Entropy of a five-state model with exclusions on the square lattice

Each site of the infinite square lattice is in one of the states a, b, c, d, e. Nearest neighbours may not form the pairs bb, cc, dd or ee, in either order. All allowed configurations have weight 1. Bound κ = lim Z^(1/N), where Z sums these weights on a rectangle of N sites with free boundaries. The entropy per site is ln κ.

Bounds are rounded outwards (lower ones down, upper ones up), and the gaps between them come from the printed numbers.

Let λₙ and μₙ be the growth factors of Z per row on an open strip and on a cylinder, with rows of n sites. Building Z column by column instead uses a matrix S that is symmetric, because the weights are mirror symmetric. Rayleigh's principle for S, with half of a strip as trial vector, gives κ^(n−m) ≥ λₙ/λₘ for odd m < n, and tr Sⁿ gives κⁿ ≤ μₙ for even n (Calkin–Wilf).

Each growth factor is the top eigenvalue of a transfer matrix T. Rows equivalent under spatial symmetry, exchanging d with e, exchanging c with d or exchanging b with c form one class. Entry (i, j) sums the weights of all rows of class j that can follow one of class i. Rows that are forbidden, or that nothing can follow, are left out.

Strip of 1, on a, b: T = [1 4; 1 3], so λ₁ = 2 + √5 ≈ 4.2361.
Strip of 2, on aa, ab, bc: T = [1 8 12; 1 7 9; 1 6 7] has the characteristic factor x³ − 15x² − 11x + 1, so λ₂ ≈ 15.697. Closing it changes nothing, so μ₂ = λ₂.
Strip of 3, on aaa, aab, aba, abc, bab, bac, bcb, bcd: T = [1 8 4 24 4 12 12 24; 1 7 4 21 3 9 9 18; 1 8 3 18 4 12 9 18; 1 7 3 16 3 9 7 14; 1 6 4 18 3 6 9 12; 1 6 4 18 2 7 6 14; 1 6 3 14 3 6 7 10; 1 6 3 14 2 7 5 11] maps (19, 16, 16, 13, 13, 13, 11, 11) to (1127, 921, 934, 774, 761, 750, 649, 638), so 921/16 ≤ λ₃ ≤ 774/13. Numerically, λ₃ ≈ 58.518.
Cylinder of 3, on aaa, aab, abc, bcd: T = [1 12 36 24; 1 11 30 18; 1 10 25 14; 1 9 21 11] maps (46, 38, 32, 27) to (2302, 1910, 1604, 1357), so 2302/46 ≤ μ₃ ≤ 1910/38. Numerically, μ₃ ≈ 50.187.
Strip of 4, on aaaa, aaab, aaba, aabc, abab, abac, abca, abcb, abcd, baab, baac, babc, bacb, bacd, bcbc, bcbd, bcdb, bcde: T = [1 8 8 24 8 24 12 24 48 4 12 24 24 48 12 48 24 24; 1 7 8 21 7 21 12 21 42 3 9 18 18 36 9 36 18 18; 1 8 7 21 7 21 9 18 36 4 12 21 21 42 9 36 18 18; 1 7 7 19 6 18 9 16 32 3 9 16 16 32 7 28 14 14; 1 7 7 18 7 18 9 18 30 3 9 18 15 30 9 30 12 12; 1 7 7 18 6 19 9 15 32 3 9 15 16 32 6 26 14 14; 1 8 6 18 6 18 7 14 28 4 12 18 18 36 7 28 14 14; 1 7 6 16 6 15 7 14 24 3 9 16 13 26 7 24 10 10; 1 7 6 16 5 16 7 12 25 3 9 13 14 28 5 21 11 11; 1 6 8 18 6 18 12 18 36 3 6 12 18 24 6 24 18 12; 1 6 8 18 6 18 12 18 36 2 7 14 12 28 7 28 12 14; 1 6 7 16 6 15 9 16 26 2 7 14 10 24 7 24 8 10; 1 6 7 16 5 16 9 13 28 3 6 10 16 22 4 18 14 10; 1 6 7 16 5 16 9 13 28 2 7 12 11 25 5 21 10 11; 1 6 6 14 6 12 7 14 20 2 7 14 8 20 7 20 6 8; 1 6 6 14 5 13 7 12 21 2 7 12 9 21 5 19 7 8; 1 6 6 14 4 14 7 10 22 3 6 8 14 20 3 14 11 8; 1 6 6 14 4 14 7 10 22 2 7 10 10 22 4 16 8 9] maps (9, 7, 7, 6, 6, 6, 6, 5, 5, 6, 6, 5, 5, 5, 4, 4, 4, 4) to (1897, 1551, 1572, 1303, 1298, 1281, 1319, 1105, 1088, 1265, 1269, 1076, 1059, 1063, 925, 912, 895, 899), so 1897/9 ≤ λ₄ ≤ 925/4. Numerically, λ₄ ≈ 218.10.
Cylinder of 4, on aaaa, aaab, aabc, abab, abac, abcb, abcd, bcbc, bcbd, bcde: T = [1 16 48 8 24 48 96 12 48 24; 1 15 42 7 21 39 78 9 36 18; 1 14 37 6 18 32 64 7 28 14; 1 14 36 7 18 36 60 9 30 12; 1 14 36 6 19 30 64 6 26 14; 1 13 32 6 15 30 50 7 24 10; 1 13 32 5 16 25 53 5 21 11; 1 12 28 6 12 28 40 7 20 8; 1 12 28 5 13 24 42 5 19 8; 1 12 28 4 14 20 44 4 16 9] maps (56, 46, 39, 39, 38, 33, 32, 29, 28, 27) to (10884, 8993, 7530, 7594, 7378, 6441, 6256, 5573, 5418, 5263), so 5573/29 ≤ μ₄ ≤ 6256/32. Numerically, μ₄ ≈ 194.51.

Each eigenvalue lies between a Rayleigh quotient and the largest ratio (Tv)ᵢ/vᵢ of a positive vector (Collatz–Wielandt), and what follows uses those enclosures unrounded, or the exact values. The table takes the best m, and gives the least gap so far in ln κ over the entropy, Δ ≈ 1.32 per site. The time at n = 5 includes finding μ₅.
n | m | κ ≥ | κ ≤ | gap/Δ | time
2 | 1 | 3.7054 | 3.9620 | 5.1% | <0.01 s
3 | 1 | 3.7167 | – | 4.8% | <0.01 s
4 | 3 | 3.7270 | 3.7346 | 0.15% | 0.02 s
5 | 3 | 3.7270 | – | 0.15% | 0.08 s
6 | 5 | 3.72710 | 3.72750 | 0.0081% | 0.7 s
7 | 5 | 3.72710 | – | 0.0081% | 0.7 s
8 | 7 | 3.727109 | 3.727134 | 0.00051% | 21 s

Parity matters here: λ₃/λ₂ = 3.72807 exceeds κ and μ₃^(1/3) = 3.689 is below κ. The trial vector may also weight the states a, b, c, d, e along each side of the strip: (6, 5, 5, 5, 5) lifts √(λ₃/λ₁) from 3.71676 to 3.72700, and (6, 5, 5, 5, 5) lifts √(λ₅/λ₃) from 3.727089 to 3.727109.

Altogether 1.3156328 ≤ ln κ ≤ 1.3156396. With activities exp(∓0.01) for state a, μ₈ gives κ ≤ 3.714473 and κ ≤ 3.739908. By convexity, with κ ≥ 3.727109, its share ρ of the sites obeys 0.3396 ≤ ρ ≤ 0.3429.